Weighted Anderson clusters for the spin-(1, ½) Heisenberg asymmetric sawtooth chain

Each cell n ∈ ℤ has spins aₙ and bₙ of lengths 1 and ½ (ħ = 1), and

H = Σₙ [aₙ·bₙ + 2 bₙ·aₙ₊₁ + 0.75 aₙ·aₙ₊₁].

Bound the ground-state energy per cell, e, by sharing each coupling among its copies in a finite cluster, equally and then optimally.

Gaps come from the printed, rounded bounds.

If the translates of K add up to H, then e is at least K's lowest level. All bounds are verified and rounded outwards. On the consecutive sites a₁, b₁, a₂, equal shares give

K = a₁·b₁ + 2 b₁·a₂ + (3/4) a₁·a₂.

For total spin ½, with a₁ + b₁ of length ½ or 3/2, the matrix is [[−4/3, 5√2/12], [5√2/12, −29/12]]. The sectors of K begin at −(15 + √41)/8 ≈ −2.6754 for total spin ½ (2 multiplets), −(3 + √14)/4 ≈ −1.685 for 3/2 (2) and 2.25 for 5/2 (1). So e ≥ −2.676.

On the consecutive sites b₁, a₂, b₂, a₃, b₃ (written b₁…b₃), equal shares give

K = (1/2) (a₂·b₂ + a₃·b₃) + b₁·a₂ + b₂·a₃ + (3/4) a₂·a₃.

The sectors of K begin at −2.990 for total spin ½ (6 multiplets), −2.011 for 3/2 (7), −0.261 for 5/2 (4) and 2.25 for 7/2 (1). So e ≥ −2.990.

The lowest multiplet has ⟨a₂·b₂⟩ = 0.38 and ⟨a₃·b₃⟩ = −0.58; ⟨b₁·a₂⟩ = −0.99 and ⟨b₂·a₃⟩ = −0.92. To first order, moving part of a positive coupling to a copy with a higher mean raises the level. Optimizing and rounding gives

K = 1.25 a₂·b₂ − 0.25 a₃·b₃ + 0.25 b₁·a₂ + 1.75 b₂·a₃ + 0.75 a₂·a₃.

The sectors of K begin at −2.651 for total spin ½, −2.380 for 3/2, −1.534 for 5/2 and 2.25 for 7/2. So e ≥ −2.651.

Matrix-product states of bond dimension χ give e ≤ −2.243 (χ = 2), −2.387 (χ = 4), −2.401 (χ = 8), −2.402 (χ = 16) and −2.403 (χ = 32 to 48). For 10 of the 16 clusters tried, picked by their results, the table has the lower bound with equal shares, that level's total spin, and the bound with optimized shares. A gap is the distance to −2.403 as a fraction of |e| ≈ 2.403.

cluster | spins | states | equal shares | total spin | gap | optimized | gap | time
a₁b₁a₂ | 3 | 18 | −2.676 | ½ | 11% | −2.676 | 11% | 0.01 s
b₁…a₃ | 4 | 36 | −2.676 | 0 | 11% | −2.676 | 11% | 0.01 s
a₁…a₃ | 5 | 108 | −2.472 | 1 | 2.9% | −2.470 | 2.8% | 0.03 s
b₁…a₄ | 6 | 216 | −2.460 | ½ | 2.4% | −2.454 | 2.1% | 0.06 s
a₁…a₄ | 7 | 648 | −2.490 | ½ | 3.6% | −2.451 | 2.0% | 0.07 s
b₁…a₅ | 8 | 1296 | −2.490 | 0 | 3.6% | −2.451 | 2.0% | 0.2 s
b₁…b₅ | 9 | 2592 | −2.665 | ½ | 11% | −2.448 | 1.9% | 0.3 s
a₁…a₅ | 9 | 3888 | −2.446 | 1 | 1.8% | −2.428 | 1.0% | 0.6 s
b₁…a₆ | 10 | 7776 | −2.441 | ½ | 1.6% | −2.425 | 0.92% | 1 s
b₁…b₆ | 11 | 15552 | −2.639 | 0 | 9.8% | −2.425 | 0.92% | 3 s

So −2.425 ≤ e ≤ −2.403. The lower bound comes from the row b₁…a₆, whose shares are listed below. The cluster b₁…b₅, which cuts a₁·b₁, a₁·a₂ on the left and b₅·a₆, a₅·a₆ on the right, leaves an optimized gap of 0.045, which is 1.8 times the 0.025 of a₁…a₅, which cuts b₀·a₁, a₀·a₁ on the left and a₅·b₅, a₅·a₆ on the right. On b₁…b₅ optimizing gains 0.217. With the rest kept equal, reweighting aₙ·bₙ alone recovers 90% of the unrounded gain; bₙ·aₙ₊₁ alone, 1%; aₙ·aₙ₊₁ alone, 5% (separate gains need not add up).

On b₁…a₆, the rounded shares below, listed from left to right, prove e ≥ −2.425. At the optimum, some state of the lowest level gives all copies of a term one mean. The means are uncertified.

term | copies' means at equal shares | new shares | common mean at the optimum | trial state
aₙ·bₙ | 0.27, 0.13, 0.17, 0.21 | 0.21, 0.35, 0.32, 0.12 | 0.193 | 0.186
bₙ·aₙ₊₁ | −1.00, −0.99, −0.99, −0.99, −1.00 | 0.21, 0.58, 0.74, 0.41, 0.06 | −0.994 | −0.995
aₙ·aₙ₊₁ | −1.09, −0.67, −0.73, −0.99 | 0.13, 0.26, 0.25, 0.11 | −0.837 | −0.800

Periodic rings have the uncertified energies per cell −2.4496 for 4 cells (below [−2.425, −2.403]), −2.3514 for 5 (above) and −2.4224 for 6 (inside).

With coupling J on aₙ·aₙ₊₁, the cluster b₁…b₃ has these rounded best shares. The upper bounds use χ ≤ 16.

J | equal-share bound | shares of aₙ·bₙ | bₙ·aₙ₊₁ | e ≥ | e ≤
0.375 | −2.579 | 1, 0 | 0.25, 1.75 | −2.217 | −2.128
1.125 | −3.509 | 1.25, −0.25 | 0.25, 1.75 | −3.111 | −2.725
1.5 | −4.070 | 1.5, −0.5 | 0.5, 1.5 | −3.595 | −3.090
2.25 | −5.288 | 1.65, −0.65 | 0.45, 1.55 | −4.768 | −3.915